Handy–Bessis bounds for a linear rotor in the potential 4 cos²θ − 25 cos³θ + 8 cos⁴θ, with M = 0

A linear rigid rotor at an angle θ to a field has H = J² + V, with V = 4 cos²θ − 25 cos³θ + 8 cos⁴θ, in units of its rotational constant. Its angular momentum about the field is M = 0, and J is not truncated. Bound the lowest level of this sector, E₀.

Bounds, including derived ones, are rounded outwards (lower ones down, upper ones up). Widths and widening factors come from the printed numbers.

Let z = cos θ, with a prime for d/dz. The lowest state has no node, so μₜ = ∫zᵗψ dz are the moments of a positive measure. For a test function h, (H − E)h = R with
  R = (z² − 1)h″ + 2zh′ + (8z⁴ − 25z³ + 4z² − E)h.
At E = E₀, ∫Rψ dz = 0. Taking h = zᵗ gives
  8μₜ₊₄ − 25μₜ₊₃ + 4μₜ₊₂ + [t(t + 1) − E]μₜ − t(t − 1)μₜ₋₂ = 0
With μ₀ = 1, in terms of E, μ₁, μ₂ and μ₃,
  μ₄ = 0.125E − 0.5μ₂ + 3.125μ₃
  μ₅ = (25E − 16μ₁ + 8Eμ₁ − 100μ₂ + 593μ₃)/64
  μ₆ = (128 + 593E − 400μ₁ + 200Eμ₁ − 2756μ₂ + 64Eμ₂ + 14025μ₃)/512
  μ₇ = (3200 + 14025E − 6416μ₁ + 4744Eμ₁ − 65700μ₂ + 1600Eμ₂ + 325505μ₃ + 512Eμ₃)/4096

Their Hankel matrix must be positive, also when weighted by 1 − z². For instance,
  μ₂μ₄ − μ₃² = 0.125Eμ₂ − 0.5μ₂² + 3.125μ₂μ₃ − μ₃² ≥ 0
Where that fails, some h has R > 0, which the integral above forbids at E₀. At E = −10,
  h = z² + 0.3
  h′ = 2z
  h″ = 2
  R = 8z⁶ − 25z⁵ + 6.4z⁴ − 7.5z³ + 17.2z² + 1
R is positive for −1 < z < 1. As h > 0 too, the local energy E + R/h exceeds E, and E₀ > −10 (Barta).
At E = −6.13,
  h = z⁶ + z³ + 0.5z² + 0.21z + 0.26
  h′ = 6z⁵ + 3z² + z + 0.21
  h″ = 30z⁴ + 6z + 1
  R = 8z¹⁰ − 25z⁹ + 4z⁸ + 8z⁷ + 27.13z⁶ − 6.82z⁵ − 31.17z⁴ + 12.47z³ + 7.105z² − 4.2927z + 0.5938
R is positive for −1 < z < 1, with minimum 0.015 at z ≈ 0.715. Also h > 0, so E₀ > −6.13.
At E = −4.8,
  h = −z⁴ + 0.3z² − 0.8z + 0.26
  h′ = −4z³ + 0.6z − 0.8
  h″ = −12z² + 0.6
  R = −8z⁸ + 25z⁷ − 1.6z⁶ − 13.9z⁵ − 1.52z⁴ − 9.7z³ + 16.28z² − 5.44z + 0.648
R is positive for −1 < z < 1, with minimum 0.052 at z ≈ 0.807. Here h changes sign at z ≈ 0.352. Kept only where h < 0, so that hR < 0, the test function is a trial state of energy below E, so E₀ < −4.8.
At E = −5.9,
  h = −z⁶ − z⁵ − z³ − 0.8z² − 0.77z − 0.146
  h′ = −6z⁵ − 5z⁴ − 3z² − 1.6z − 0.77
  h″ = −30z⁴ − 20z³ − 6z − 1.6
  R = −8z¹⁰ + 17z⁹ + 21z⁸ − 12z⁷ − 29.3z⁶ − 26.06z⁵ + 44.882z⁴ + 2.67z³ − 10.104z² − 0.083z + 0.7386
R is positive for −1 < z < 1, with minimum 0.0098 at z ≈ 0.895. Here h changes sign at z ≈ −0.227, so E₀ < −5.9.
The table has the best bounds found as more moments are used, each with an exactly checked h. Diagonalization guides the search for E. The interval's width is relative to the first excitation energy in this sector, E₁ − E₀ ≈ 8.44.

moments up to | matrix size | E₀ | width | seconds
z⁴ | 3 | [−13.1, 37.1] | 5.9 | 0.03
z⁶ | 4 | [−8.8, −0.8] | 0.95 | 0.03
z⁸ | 5 | [−6.8, −5.1] | 0.20 | 0.04
z¹⁰ | 6 | [−6.10, −5.92] | 0.021 | 0.05
z¹² | 7 | [−6.0186, −6.0097] | 0.0011 | 0.05
z¹⁴ | 8 | [−6.01431, −6.01410] | 2.5×10⁻⁵ | 0.07
z¹⁶ | 9 | [−6.0142129, −6.0142102] | 3.2×10⁻⁷ | 0.08
z²⁰ | 11 | [−6.01421166, −6.01421163] | 3.6×10⁻⁹ | 0.1

With moments up to z¹⁰: leaving out the matrix weighted by 1 − z² widens the interval to [−8.0, −5.59], by a factor of 13.

Let E* be the lowest level for M = 1. With test functions (1 − z²)^(1/2) h,
  R = (z² − 1)h″ + 4zh′ + (8z⁴ − 25z³ + 4z² + 2 − E)h
  8μₜ₊₄ − 25μₜ₊₃ + 4μₜ₊₂ + [(t + 1)(t + 2) − E]μₜ − t(t − 1)μₜ₋₂ = 0
  μ₄ = −0.25 + 0.125E − 0.5μ₂ + 3.125μ₃
  μ₅ = (−50 + 25E − 48μ₁ + 8Eμ₁ − 100μ₂ + 593μ₃)/64
  μ₆ = (−1058 + 593E − 1200μ₁ + 200Eμ₁ − 3140μ₂ + 64Eμ₂ + 14025μ₃)/512
At E = 0,
  h = z⁶ + 0.8z⁴ + 1.1z³ + 0.76z² + 0.97z + 0.8
  h′ = 6z⁵ + 3.2z³ + 3.3z² + 1.52z + 0.97
  h″ = 30z⁴ + 9.6z² + 6.6z + 1.52
  R = 8z¹⁰ − 25z⁹ + 10.4z⁸ − 11.2z⁷ + 37.78z⁶ − 6.84z⁵ − 20.81z⁴ + 5.88z³ + 2.72z² − 0.78z + 0.08
R is positive for −1 < z < 1, with minimum 0.031 at z ≈ 0.123. Also h > 0, so E* > 0.
At E = 0.24,
  h = −z⁶ − 2z⁵ − 3z⁴ − 3.2z³ − 2.3z² − 3.67z − 2.46
  h′ = −6z⁵ − 10z⁴ − 12z³ − 9.6z² − 4.6z − 3.67
  h″ = −30z⁴ − 40z³ − 36z² − 19.2z − 4.6
  R = −8z¹⁰ + 9z⁹ + 22z⁸ + 41.4z⁷ − 6.16z⁶ − 68.18z⁵ + 3.59z⁴ + 23.588z³ − 0.888z² − 1.9392z + 0.2704
R is positive for −1 < z < 1, with minimum 0.019 at z ≈ 0.194. Here h changes sign at z ≈ −0.904, so E* < 0.24.
Moments up to z²⁰ put E* in [0.13198413, 0.13198426], and E* − E₀ in [6.14619576, 6.14619592].